The best shape of cluster for the t–J model on the square lattice with diagonal bonds at n = 1/2

Spin-½ electrons move on an infinite two-dimensional lattice, and the operators c are projected so that no site is doubly occupied. The bond vectors, in the lattice basis, are of two types:
  α (sides): (1,0), (0,1), with t = −1, J = 1
  β (diagonals): (1,1), (1,−1), with t = −0.25, J = 0.06
Each site has eight bonds.

  H = Σ_bonds [−t T_ij + J(S_i·S_j − (1/4) n_i n_j)],

with T_ij = Σ_σ (c†_iσ c_jσ + h.c.), n_i = n_i↑ + n_i↓ and S_i the spin at i. There are n = 1/2 electrons per site, and e is the ground-state energy per site.

Which of these clusters of five sites gives the highest lower bound on e? Sites are named by position, so 10 is the site at (1,0).
  (a) 00 02 11 21 30
  (b) 01 03 11 12 20
  (c) 02 10 11 13 21
  (d) 01 02 11 20 22
  (e) 03 10 11 12 22
  (f) 01 02 03 10 11
  (g) 01 02 10 11 21
  (h) 01 10 11 12 21
  (i) 00 01 02 10 11

Bounds are rounded outwards (lower ones down, upper ones up), and a tiny safety margin can shift even round values. Gaps come from the printed numbers.

Averaging a ground state over the lattice's symmetries keeps its energy and gives equivalent terms equal means. So if a cluster operator h has the same total coefficient, for each type of term, as one cell of H − μ Σ n_i, then e − 0.5μ = ⟨h⟩, which is at least the lowest level λ of h over all sectors of particle number and Sᶻ. Each bound has its own best μ, and a cluster's means refer to a mixture of the lowest states of h with the right density. A cell has two α bonds and two β bonds, so with the sites numbered as listed, equal weights are:
cluster | bonds | shape | weight of a bond (α, β) | of a site
(a) | α 34, β 13 23 45 | tree | 2, 2/3 | 1/5
(b) | α 13 34, β 14 24 35 | triangle, two dangling sites | 1, 2/3 | 1/5
(c) | α 23 35, β 13 14 25 | triangle, two dangling sites | 1, 2/3 | 1/5
(d) | α 12 13, β 23 34 35 | triangle, two dangling sites | 1, 2/3 | 1/5
(e) | α 23 34 45, β 14 35 | triangle, two dangling sites | 2/3, 1 | 1/5
(f) | α 12 15 23 45, β 14 25 | two triangles, one dangling site | 1/2, 1 | 1/5
(g) | α 12 14 34 45, β 13 24 35 | three triangles | 1/2, 2/3 | 1/5
(h) | α 13 23 34 35, β 12 14 25 45 | four triangles | 1/2, 1/2 | 1/5
(i) | α 12 14 23 25 45, β 15 24 35 | five triangles | 2/5, 2/3 | 1/5

Upper bounds come from trial states. Uncorrelated sites, filled at random, have energy −0.1325. A Fermi sea with one fixed spin direction on each site (a net spin of 0.25 per site) gives e ≤ −0.8254. Separate strips holding 13/16 of the bonds, in matrix-product states of bond dimension 120, give e ≤ −0.9592. A gap is the distance from a lower bound to −0.9592, relative to the energy −0.1325 + 0.9592 = 0.8267 gained over the uncorrelated sites.

Each bound is at its best μ. N lists the particle numbers in one optimal mixture, with uncertified probabilities.
cluster | equal weights | optimized weights | gap | N | seconds
(a) | −2.2257 | −2.1022 | 138% | 2 (0.50), 3 (0.50) | <0.1
(b) | −1.9542 | −1.4361 | 58% | 2 (0.563), 3 (0.374), 4 (0.063) | 0.1
(c) | −2.0049 | −1.4380 | 58% | 2 (0.564), 3 (0.372), 4 (0.064) | <0.1
(d) | −1.9600 | −1.4366 | 58% | 1 (0.010), 2 (0.703), 3 (0.063), 4 (0.224) | 0.1
(e) | −1.7597 | −1.4237 | 56% | 2 (0.50), 3 (0.50) | 0.1
(f) | −1.5213 | −1.4045 | 54% | 2 (0.50), 3 (0.50) | <0.1
(g) | −1.4526 | −1.3191 | 44% | 2 (0.50), 3 (0.50) | 0.1
(h) | −1.3292 | −1.2865 | 40% | 2 (0.50), 3 (0.50) | <0.1
(i) | −1.3699 | −1.2889 | 40% | 2 (0.584), 3 (0.331), 4 (0.085) | 0.1

Cluster (h) is best either way. Here a cluster with more bonds always gives the better optimized bound. Reweighting helps (c) most, by 0.5669.

The weights of (a), at μ = −1.85, round to
  h = 2 T_34 + 0.33(T_13 + T_23)/2 + 0.17 T_45 + 2 S_3·S_4 + 0.06(S_1·S_3 + S_2·S_3)/2 + 0.06 S_4·S_5 − 0.5 n_3 n_4 + 0.04(n_1 n_3 + n_2 n_3)/2 − 0.07 n_4 n_5 − 0.06(n_1 + n_2)/2 + 0.92 n_3 + 0.97 n_4 + 0.02 n_5.
With 0, 1, 2, … electrons the lowest levels are about 0.00, −1.09, −1.176, −1.179, −1.169, −0.18. The proved minimum gives e ≥ −1.1789 − 1.85 × 0.5 = −2.1039. A separate certificate, not shown, has less rounded coefficients, and its own minimum over all particle numbers gives −2.1022.

The weights of (i), at μ = −1.2, round to
  h = 0.5 T_12 + 0.31 T_14 + 0.25 T_23 + 0.58 T_25 + 0.36 T_45 + 0.28 T_15 + 0.18 T_24 + 0.04 T_35 + 0.57 S_1·S_2 + 0.16 S_1·S_4 + 0.43 S_2·S_3 + 0.53 S_2·S_5 + 0.31 S_4·S_5 + 0.01 S_1·S_5 − 0.07 S_2·S_4 + 0.18 S_3·S_5 − 0.07 n_1 n_2 − 0.13 n_1 n_4 + 0.27 n_2 n_3 − 0.43 n_2 n_5 − 0.14 n_4 n_5 − 0.02 n_1 n_5 + 0.05 n_2 n_4 − 0.06 n_3 n_5 + 0.21 n_1 + 0.38 n_2 − 0.08 n_3 + 0.16 n_4 + 0.53 n_5.
The levels are about 0.00, −0.41, −0.689, −0.693, −0.693, −0.18. The proved minimum gives e ≥ −0.6935 − 1.2 × 0.5 = −1.2935. A separate certificate with less rounded coefficients gives −1.2889.

For (h), at μ = −1.39, h is the sum over rows of the coefficient times the average of the operators.
operators | equal share | mean at equal shares (uncertified) | optimized coefficient, rounded
n_i, total 1.39:
  n_1, n_2, n_4, n_5 | 4/5 | 0.47 | 0.62
  n_3 | 1/5 | 0.64 | 0.77
The terms that leave no choice add 2(T_13 + T_23 + T_34 + T_35)/4 + 0.5(T_12 + T_14 + T_25 + T_45)/4 + 2(S_1·S_3 + S_2·S_3 + S_3·S_4 + S_3·S_5)/4 − 0.5(n_1 n_3 + n_2 n_3 + n_3 n_4 + n_3 n_5)/4 + 0.12(S_1·S_2 + S_1·S_4 + S_2·S_5 + S_4·S_5)/4 − 0.03(n_1 n_2 + n_1 n_4 + n_2 n_5 + n_4 n_5)/4.
The levels are about 0.00, −0.43, −0.592, −0.591, −0.54, 0.14. The proved minimum gives e ≥ −0.5919 − 1.39 × 0.5 = −1.2869. A separate certificate with less rounded coefficients gives −1.2865. Equal weights let ⟨n_3⟩ exceed ⟨n_1⟩ by 0.17, and the optimum brings both to about 0.50.

The gap 0.3273 of (h) splits among the terms of H by the difference of their uncertified means:
term | coefficient per site | mean in the bound | in the best trial state | part of the gap
T_ij on α bonds | 2 | −0.571 | −0.410 | 0.322
T_ij on β bonds | 0.5 | 0.306 | 0.162 | −0.072
S_i·S_j on α bonds | 2 | −0.096 | −0.053 | 0.086
n_i n_j on α bonds | −0.5 | 0.191 | 0.204 | −0.007
S_i·S_j on β bonds | 0.12 | −0.030 | −0.037 | −0.001
n_i n_j on β bonds | −0.03 | 0.226 | 0.245 | −0.001

Two shapes can share H, each adding its own λ. Pairing (h) with (i) gives −1.2720, and pairing it with (a), (b), (c), (d), (e), (f) or (g) gains nothing at this precision.

Result: −1.2720 ≤ e ≤ −0.9592, a gap of 38%. The lower bound comes from pairing (h) with (i), by a separate certificate that is not shown. The best mean-field energy found, −0.8254, is too high by 0.1338 to 0.4466.

With J set to zero, the optimized bounds become (a) −2.0478, (b) −1.4143, (c) −1.4143, (d) −1.4143, (e) −1.4143, (f) −1.3334, (g) −1.2081, (h) −1.1251 and (i) −1.0743, so now (i) is best.